An infinite GaS-type layer of GaTe, with a cell of 7.6 bohr and model ions

The sheet has two axes of 7.6 bohr at 120°, and each cell holds Ga at ±(0, 0, 2.55) and Te at (1/3, 2/3, 4.9), (1/3, 2/3, −4.9), given as two fractions of those axes and a height z in bohr. The atoms are clamped model ions, with Z = 3, r_c = 1 for Ga, and Z = 6, r_c = 1 for Te. They repel as point charges, and attract an electron by −Z[erf(2r/r_c + 2) + erf(2r/r_c − 2)]/2r. Electrons, N = 18 per cell, move in all of three-dimensional space with kinetic energy p²/2 and repulsion 1/r (atomic units). Bound the ground-state energy per cell, e, in the limit of large periodic supercells.

Bounds are rounded outwards (lower ones down, upper ones up). Gaps and percentages come from the printed numbers.

From below. Replace the repulsion by erf(r/s)/r with s = 1.8, which is smaller and has a positive Fourier transform. Its energy then lies above its tangent at any reference charge (Onsager). Neutralize each ion by Gaussian clouds ∝ exp(−r²/w²), with the charges Ga 1.7 (w = 2.1) + 1.3 (w = 2.7); Te 6 (w = 1.9). The electrons become independent, and a cloud of charge q adds q erf(r/√(w² + s²))/r to its ion's potential, which makes it short-ranged:

r | 0.5 | 1 | 2 | 3 | 5
Ga | 0.66 | −0.40 | −0.51 | −0.15 | −0.011
Te | 1.6 | −0.53 | −0.83 | −0.21 | −0.0083

The constants per cell are −N/(s√π) = −5.642 for the electrons' self-energy, −15.241 for the clouds', and 1.201 from the leftover repulsions Σqq′ erfc(d/√(w² + w′² + s²))/d between sites at distance d. They come from these pairs, at unrounded d:

pair | d | number per cell | energy
Ga–Te | 4.978 | 6 | 1.017
Ga–Ga | 5.100 | 1 | 0.104
Ga–Ga | 7.600 | 6 | 0.038
Te–Te | 7.600 | 6 | 0.025
Ga–Te | 8.646 | 6 | 0.008
others | – | – | 0.009

Neumann walls can only lower the levels, so cut space at a centred slab of thickness 21. Outside it the potential exceeds −0.0028, so nothing there lies below the Fermi level, −0.128. Each screened ion's potential is negative from the walls on, so adding its mirror images lowers the potential inside and makes it periodic. Those bands are certified with 2007 cosine and plane waves, where a Schur complement for the others costs 0.0084, and on 100 k-points, where concavity in k costs 0.027. With both allowances they sum to at least −5.403, and the occupied ones, with all but the farthest waves' part of that complement, are:

band | parity | near k = 0 | sampled range | electrons | energy
1 | even in z | −0.561 | −0.561 to −0.519 | 2 | −1.070
2 | odd in z | −0.558 | −0.558 to −0.518 | 2 | −1.065
3 | even in z | −0.303 | −0.355 to −0.303 | 2 | −0.666
4 | odd in z | −0.247 | −0.335 to −0.247 | 2 | −0.611
5 | even in z | −0.173 | −0.257 to −0.173 | 2 | −0.457
6 | odd in z | −0.171 | −0.252 to −0.171 | 2 | −0.432
7 | even in z | −0.173 | −0.221 to −0.173 | 2 | −0.405
8 | odd in z | −0.171 | −0.198 to −0.171 | 2 | −0.380
9 | even in z | −0.137 | −0.162 to −0.128 | 2 | −0.289
The energies total −5.375. Concavity, the farthest waves and rounding take off another 0.028.

From above. Take Bloch orbitals that vanish on the walls (1916 waves, periodic parts frozen around each of 25 k-points). Confining the electric field to the slab can only raise its energy (Thomson), which bounds the electrostatics by an Ewald sum over mirror images, whose cores only repel. The freezing damps exchange at separation r by no more than a factor 1 − (r/18)², and what lies beyond is negative and dropped.

trial state | kinetic | ions and Hartree ≤ | exchange ≤ | e ≤ | time
unpolarized | 6.556 | −22.599 | −4.554 | −20.59 | 29 s

The lower bound depends on the clouds as follows, each with its own s. The sums list the three constants in the order above, and gaps are relative to the trial state's exchange energy.

clouds | s | constants + bands | e ≥ | gap to −20.59, over 4.554 | time
points (w = 0) | 2.6 | −3.906 − 19.530 + 0.158 − 4.364 | −27.65 | 155% | 6 s
Ga 3 (w = 2.3); Te 6 (w = 1.9) | 1.8 | −5.642 − 15.292 + 1.097 − 5.248 | −25.09 | 99% | 7 s
Ga 1.7 (w = 2.1) + 1.3 (w = 2.7); Te 6 (w = 1.9) | 1.8 | −5.642 − 15.241 + 1.201 − 5.403 | −25.09 | 99% | 8 s

At fixed clouds, s trades two losses, measured here in the best trial state: the dropped repulsion erfc(r/s)/r, mirror images included, and the energy of the density's fluctuations about its mean.

s | dropped repulsion | fluctuations | constants + bands | e ≥
0.81 | 0.403 | 8.33 | −12.538 − 17.441 + 0.660 − 1.132 | −30.46
1.3 | 1.05 | 4.02 | −7.812 − 16.450 + 0.861 − 2.490 | −25.90
1.8 | 2.03 | 2.28 | −5.642 − 15.241 + 1.201 − 5.403 | −25.09
2.2 | 3.02 | 1.56 | −4.616 − 14.239 + 1.600 − 8.255 | −25.51
2.7 | 4.49 | 1.05 | −3.761 − 13.029 + 2.286 − 12.220 | −26.73

The walls can also be moved in. The spreads are the electrons' uncertified rms z.

slab | potential outside ≥ | e ≥ (Neumann) | spread | e ≤ (Dirichlet) | spread
17 | −0.090 | −25.19 | 4.61 | −20.46 | 4.46
19 | −0.018 | −25.10 | 4.56 | −20.57 | 4.51
21 | −0.0028 | −25.09 | 4.54 | −20.59 | 4.53

So −25.09 ≤ e ≤ −20.59, a gap of 0.250 per electron. Per cell it is 99% of the trial exchange energy and 22% of the upper bound's size. Narrowing the slab to 17 costs 0.10 below and 0.13 above. At s = 1.8 the two losses make up 45.1% and 50.7% of the gap, and the band sum's allowances 0.8%, which leaves 3.4% for the rest.